A one-dimensional cluster A₂B with contact forces

The real line holds two bosons A of mass 4 and one particle B of mass 9. H = Σpᵢ²/2mᵢ + Σgᵢⱼδ(xᵢ − xⱼ) over three pairs (ħ = 1), where g(AA) = −1 and g(AB) = −4. Is A₂B stable, and where is the bottom E of its spectrum?

Decimal bounds, including those on the margin of stability, are rounded outwards (lower ones down, upper ones up). Percentages come from the printed bounds.

A pair of reduced mass μ has the cusp exp(−κ|x|), with κ = −μg: κ(AA) = 1 × 2 = 2 and κ(AB) = 4 × 36/13 = 144/13. So A₂ is bound at −½ × 2 × 1 = −1 and AB is bound at −½ × 144/13 × 4 = −288/13.

Hall–Post: the internal kinetic energy is the sum of the pairs' relative ones with weights (mᵢ + mⱼ)/17, and each weight divides that pair's energy. That gives E ≥ −1/(8/17) − 2 × (288/13)/(13/17) = −81209/1352 ≥ −60.0659.

Barta: E is at least the least Hψ/ψ of any positive ψ. The product ψ of the three cusps cancels every δ, and decays in each gap at the rate a = Σκ of the pairs spanning it. With vᵢ = −∂ᵢ ln ψ/mᵢ, the two orderings up to reflection have
ordering | a | v | Hψ/ψ = −Σ½mv² | probability
AAB | 170/13, 288/13 | −85/26, −59/26, 32/13 | −7225/338 − 3481/338 − 4608/169 = −9961/169 | 85/157
ABA | 170/13, 170/13 | −85/26, 0, 85/26 | −7225/338 − 7225/338 = −7225/169 | 72/157
The least value, in AAB, proves E ≥ −9961/169 ≥ −58.9409. The probabilities go as 1/Πa, halved for ABA with no separate mirror image, and averaging gives E ≤ −105145/2041 ≤ −51.5164.

The v need not be a gradient. Squaring ∂ᵢ + mᵢvᵢ proves E ≥ −max Σ½mv² whenever the separation speeds of two neighbours, before and after their exchange, add up to at least −2g: 2 for AA and 8 for AB. The optimum rounds to this, with v reversed and negated in mirror images.
ordering | v | Σ½mv²
AAB | −3.09, −2.09, 2.31 | 51.84485
ABA | −3.6, 0, 3.6 | 51.84
In AAB, for instance, AA has 2 × 1 = 2 and AB has 4.4 + 3.6 = 8 with ABA. Hence E ≥ −51.84485.

For an upper bound, let the rate in a gap depend freely on the two groups that it separates: a = 13.5 for A–AB and 21.5 for B–A₂.
ordering | probability | v | Σ½mv² | contacts Σga
AAB | 0.5567 | −3.375, −2, 43/18 | 56.46 | −13.5 − 86 = −99.5
ABA | 0.4433 | −3.375, 0, 3.375 | 45.56 | −54 − 54 = −108
The unrounded entries give E ≤ −51.6378, and sums of 3, 8 and 24 such functions, with identical particles told apart and then symmetrized, give −51.6963, −51.7111 and −51.7141 (0.68 s).

Against E ≤ −51.7141, relative gaps are 16% for Hall–Post, 14% for Barta and 0.25% for the unrounded v, whose bound is −51.8428 (6 ms). Uncertified, the optimum's multipliers (and the trial state) give probability 0.581 (0.566) to AAB and 0.419 (0.434) to ABA, while ⟨δ⟩ is 7.19 (7.39) for AA and 12.06 (12.00) for AB.

Thresholds are −288/13 for A + AB and −1 for B + A₂. So A₂B is stable, by at least 29.5602 and at most 29.6890, against A + AB.